From density inequalities to an energy bound: Pm¹⁸⁺

Pm¹⁸⁺ (technetium-like promethium) has 43 electrons and a fixed nucleus, with H = Σᵢ(−½∇ᵢ² − 61/rᵢ) + W (continuum, nonrelativistic, atomic units), where W sums 1/rᵢⱼ over 903 pairs. A state with density ρ has kinetic energy T ≥ K∫ρ^(5/3) with K = 2.235 (Lieb–Thirring, with Frank, Hundertmark, Jex and Nam's constant), and ⟨W⟩ ≥ D(ρ) − C∫ρ^(4/3) with C = 1.68 (Lieb–Oxford), where D is the Hartree energy. Use them to bound Pm¹⁸⁺'s lowest energy E.

Bounds are rounded outwards (lower ones down, upper ones up). Gaps and percentages come from the printed numbers.

The Hartree–Fock determinant [Kr] 4d⁷ ⁴F gives E ≤ −9537. It has T = 9537 against K∫ρ^(5/3) = 7041, and a repulsion 203 below its Hartree energy against the allowance C∫ρ^(4/3) = 439 (ρ spherically averaged). So Lieb–Thirring gives away 2496, or 26% of T, and Lieb–Oxford 236.

Without W, Lieb–Thirring gives E ≥ −1.471 × 61² × 43^(1/3) ≥ −19177, where the exact shells give −61²(2/2 + 8/8 + 18/18 + 15/32) ≥ −12908. To keep W, use D(ρ) ≥ ∫Vρ − D(σ), which drops D(ρ − σ) ≥ 0. Here σ is a sum of Gaussians of charges q and radii a, with the potential V = Σq erf(r/a)/r. Then E ≥ 43μ − D(σ) + ∫min[Kρ^(5/3) − Cρ^(4/3) − (61/r − V + μ)ρ], minimized over ρ at each point. With (q, a) = (0.68, 0.007), (4.2, 0.033), (14, 0.11), (24, 0.3) and μ = −25, E ≥ −14921. That is still 2013 below the bare shells.

Instead, apply Lieb–Thirring only to a share ε of T, just to tame the concave term, and keep the rest exact. As f(ρ) = εKρ^(5/3) − Cρ^(4/3) ≥ −C²ρ/(4εK), that costs about εT + 43C²/(4εK) = 9537ε + 13.6/ε, which suggests ε ≈ 0.038. The full bound is best at ε = 0.037, which leaves 43 electrons in h = −0.4815∇² − 61/r + V − C²/(0.148K), a shift of about 8.53. Then (q, a) = (1.3, 0.014), (5.5, 0.058), (16.6, 0.17), (19.7, 0.49) gives D(σ) ≤ 3088.58 (the unrounded sum of self-energies near 48.2, 208, 647, 316 and cross terms near 135, 143, 59.0, 574, 248, 711) and, per electron, the lower bounds 1s² −1625.54, 2s² −272.82, 2p⁶ −259.25, 3s² −77.04, 3p⁶ −71.23, 3d¹⁰ −60.49, 4s² −32.77, 4p⁶ −30.54, 4d⁷ −26.60, so E ≥ −6973.56 − 3088.58 ≥ −10063.

A better line under f is a tangent to its convex envelope g, taken at the local value of σ: f(ρ) ≥ g(σ) + g′(σ)(ρ − σ). For ε = 0.052, g = f above ρ = (C/(2εK))³ = 378, where the determinant has about 11 electrons. Now h = −0.474∇² − 61/r + V + g′(σ), with (q, a) = (0.18, 0.0075), (1.2, 0.017), (5.4, 0.06), (16.7, 0.17), (19.6, 0.49). The tables give its terms at a few radii (adding V's parts as rounded), and then its filled levels beside the unscreened ones.

r | σ | V | g′(σ)
0.01 | 49000 | 17 + 71 + 101 + 111 + 45 = 345 | 177
0.02 | 15700 | 9 + 54 + 98 + 110 + 45 = 316 | 65.4
0.05 | 2840 | 4 + 24 + 82 + 108 + 45 = 263 | 7.12
0.1 | 740 | 2 + 12 + 53 + 99 + 45 = 211 | −4.41
0.2 | 178 | 0.9 + 6.0 + 27.0 + 75.5 + 42.7 = 152.1 | −6.07
0.5 | 10.7 | 0.4 + 2.4 + 10.8 + 33.4 + 33.4 = 80.4 | −6.07
1 | 0.465 | 0.2 + 1.2 + 5.4 + 16.7 + 19.5 = 43.0 | −6.07

subshell | electrons | −61²/(1.896n²) | determinant's orbital energy | level ≥
1s | 2 | −1963 | −1597 | −1567.27
2s | 2 | −491 | −269 | −267.28
2p | 6 | −491 | −256 | −255.90
3s | 2 | −218 | −72.8 | −74.68
3p | 6 | −218 | −66.8 | −69.45
3d | 10 | −218 | −55.9 | −59.51
4s | 2 | −123 | −26.6 | −30.53
4p | 6 | −123 | −24.1 | −28.43
4d | 7 | −123 | −19.9 | −24.64

With D(σ) ≤ 3078.19 (the unrounded sum of self-energies near 1.72, 33.8, 194, 654, 313 and cross terms near 13.1, 18.1, 19.9, 8.12, 117, 132, 54.1, 564, 242, 712) and ∫[σg′(σ) − g(σ)] ≤ 126.85, E ≥ −6769.78 − 3078.19 − 126.85 ≥ −9975. Other shares, with σ refitted, give:

ε | constant shift: E ≥ | tangent: E ≥ | gain
0.01 | −10789 | −10788 | 1
0.03 | −10078 | −10040 | 38
0.1 | −10510 | −10055 | 455
0.2 | −11739 | −10327 | 1412

Evaluating each step in the determinant splits the gap (uncertified):

step | constant, ε = 0.037 | tangent, ε = 0.052
Lieb–Oxford | 236 | 236
Lieb–Thirring on εT | 92 | 130
replacing f by a line | 188 | 66
D(ρ − σ) | 1 | 1
the rest (orbital relaxation, mesh and rounding) | 9 | 5

The pointwise, constant and tangent bounds miss the determinant by 56%, 5.5% and 4.6% of its energy. In the last, Lieb–Oxford causes 54% of the gap. The bound −9975 closes 87% of the bare shells' gap. Onsager's smearing, which needs no share of T, gives the best bound, E ≥ −9728. The pointwise, constant and tangent bounds took 0.3, 0.7 and 4 seconds, but the constant one started from the σ of Onsager's bound, which took 3.